Counting the levels of the Hellmann pseudopotential

In the continuum in three dimensions, H = −½∇² + V(r) in atomic units, with V(r) = −1/r + 2e^(−0.1r)/r. For E = −0.005, −0.009 and −0.017, limit the number N(ℓ) of levels below E with angular momentum ℓ, and the total Σ(2ℓ + 1)N(ℓ).

Limits and their constants are rounded outwards to the digits shown (lower ones down, upper ones up), before being turned into whole counts. The tables' limits and the percentages come from the printed numbers.

In t = ln r, N(ℓ) counts the levels of −d²/dt² − q below −λ², where λ = ℓ + ½ and q = r²(E − V)/0.5. At E = −0.005, q = r(2 − 0.01r − 4e^(−0.1r)), which peaks at r ≈ 100 and vanishes at 7.30 and 200. As q ≤ 99.99 ≤ 10.5², only ℓ ≤ 9 can count (Hardy). Each nodal interval needs its own share of ∫q₊^p dt, where q₊ = max(q, 0) (Bargmann for p = 1, otherwise Glaser–Martin–Grosse–Thirring):
∫q₊ dt ≈ 166.39, times 1/2, gives N ≤ 83.20/λ
∫q₊² dt ≈ 12280, times 3/16, gives N ≤ 2303/λ³
∫q₊⁴ dt ≈ 8.8196×10⁷, times 945/8192, gives N ≤ 10180000/λ⁷
Solvable wells in t, with y ∝ r^b, give both limits. Morse's c + A(2y − y²) has ⌈(√A − √(λ² − c))/|b| − ½⌉ levels. A negative count means none. Interval arithmetic proves:
(a) Aimed at ℓ = 0, y = r/100 allows q ≥ −20.02 + 120(2y − y²), so N ≥ ⌈10.454 − √(λ² + 20.02)⌉.
(b) Aimed at ℓ = 0, y = r/100 allows q ≤ 100(2y − y²), so N ≤ ⌈9.500 − λ⌉.
The table has the three integral limits that depend on λ, which are to be rounded down, and the lettered ones, which are to be rounded up. Then come the range that all the limits prove, and the true N from a validated node count.
ℓ | p=1 | p=2 | p=4 | (a) | (b) | proved | N
0 | 166.4 | 18500 | 1310000000 | 5.95 | 9.00 | 6–9 | 7
1 | 55.5 | 683 | 596000 | 5.73 | 8.00 | 6–8 | 7
2 | 33.3 | 148 | 16700 | 5.32 | 7.00 | 6–7 | 6
3 | 23.8 | 53.8 | 1590 | 4.77 | 6.00 | 5–6 | 6
4 | 18.5 | 25.3 | 273 | 4.10 | 5.00 | 5 | 5
5 | 15.2 | 13.9 | 66.9 | 3.36 | 4.00 | 4 | 4
6 | 12.8 | 8.39 | 20.8 | 2.56 | 3.00 | 3 | 3
7 | 11.1 | 5.46 | 7.63 | 1.72 | 2.00 | 2 | 2
8 | 9.79 | 3.76 | 3.18 | 0.84 | 1.00 | 1 | 1
9 | 8.76 | 2.69 | 1.46 | −0.05 | 0.00 | 0 | 0
The total, 275, is bracketed by 6 + 18 + 30 + 35 + 45 + 44 + 39 + 30 + 17 = 264 and 9 + 24 + 35 + 42 + 45 + 44 + 39 + 30 + 17 = 285. For ℓ ≤ 9, Bargmann alone allows 1610, and all the integrals 1211. Numerically, as λ rises from ½, N drops at λ ≈ 1.63, 3.57, 5.01, 6.26, 7.40, 8.47 and 9.49. These have Σλ ≈ 41.83 and Σλ³ ≈ 2288, which are 50% and 99% of their Lieb–Thirring limits, 83.20 and 2303.

At E = −0.009, q = r(2 − 0.018r − 4e^(−0.1r)), which peaks at r ≈ 57 and vanishes at 7.64 and 111. As q ≤ 54.76 ≤ 7.5², only ℓ ≤ 6 can count. The integrals are about 77.725, 3189.4 and 6969000, so N ≤ 38.87/λ, 598.1/λ³ and 804000/λ⁷.
Pöschl and Teller's c + Ay/(1 + y)² has ⌈(√(A + b²/4) − 2√(λ² − c))/b − ½⌉ levels.
(a) Aimed at ℓ = 0, y = r/57 allows q ≥ −22.71 + 77(2y − y²), so N ≥ ⌈8.274 − √(λ² + 22.71)⌉.
(b) Aimed at ℓ = 4, y = (r/52)^(5/2) allows q ≤ 6.22 + 208y/(1 + y)², so N ≤ ⌈5.291 − 4√(λ² − 6.22)/5⌉ for λ² > 6.22.
(c) Aimed at ℓ = 0, y = (r/44)³ allows q ≤ 376y/(1 + y)², so N ≤ ⌈5.983 − 2λ/3⌉.
ℓ | p=1 | p=2 | p=4 | (a) | (b) | (c) | proved | N
0 | 77.8 | 4790 | 103000000 | 3.48 | none | 5.65 | 4–6 | 4
1 | 25.92 | 178 | 47100 | 3.27 | none | 4.99 | 4–5 | 4
2 | 15.6 | 38.3 | 1320 | 2.89 | 5.16 | 4.32 | 3–5 | 4
3 | 11.2 | 13.95 | 125 | 2.36 | 3.33 | 3.65 | 3–4 | 3
4 | 8.64 | 6.57 | 21.6 | 1.71 | 2.30 | 2.99 | 2–3 | 2
5 | 7.07 | 3.60 | 5.29 | 0.99 | 1.37 | 2.32 | 1–2 | 2
6 | 5.98 | 2.18 | 1.65 | 0.21 | 0.49 | 1.65 | 1 | 1
The total, 110, is bracketed by 4 + 12 + 15 + 21 + 18 + 11 + 13 = 94 and 6 + 15 + 25 + 28 + 27 + 22 + 13 = 136.

At E = −0.017, q = r(2 − 0.034r − 4e^(−0.1r)), which peaks at r ≈ 34 and vanishes at 8.49 and 58.5. As q ≤ 24.16 ≤ 5.5², only ℓ ≤ 4 can count. The integrals are about 26.069, 475.51 and 202600, so N ≤ 13.04/λ, 89.16/λ³ and 23380/λ⁷.
(a) Aimed at ℓ = 0, y = r/34 allows q ≥ −22.75 + 46(2y − y²), so N ≥ ⌈6.282 − √(λ² + 22.75)⌉.
(b) Aimed at ℓ = 3, y = (r/32)³ allows q ≤ 1.18 + 96y/(1 + y)², so N ≤ ⌈2.805 − 2√(λ² − 1.18)/3⌉ for λ² > 1.18.
(c) Aimed at ℓ = 0, y = (r/29)⁴ allows q ≤ 0.01 + 168y/(1 + y)², so N ≤ ⌈2.779 − √(λ² − 0.01)/2⌉.
ℓ | p=1 | p=2 | p=4 | (a) | (b) | (c) | proved | N
0 | 26.1 | 714 | 3000000 | 1.48 | none | 2.54 | 2–3 | 2
1 | 8.70 | 26.5 | 1370 | 1.28 | 2.12 | 2.04 | 2–3 | 2
2 | 5.22 | 5.71 | 38.4 | 0.89 | 1.31 | 1.54 | 1–2 | 1
3 | 3.73 | 2.08 | 3.64 | 0.36 | 0.59 | 1.03 | 1 | 1
4 | 2.90 | 0.98 | 0.63 | −0.28 | −0.10 | 0.53 | 0 | 0
The total, 20, is bracketed by 2 + 6 + 5 + 7 = 20 and 3 + 9 + 10 + 7 = 29.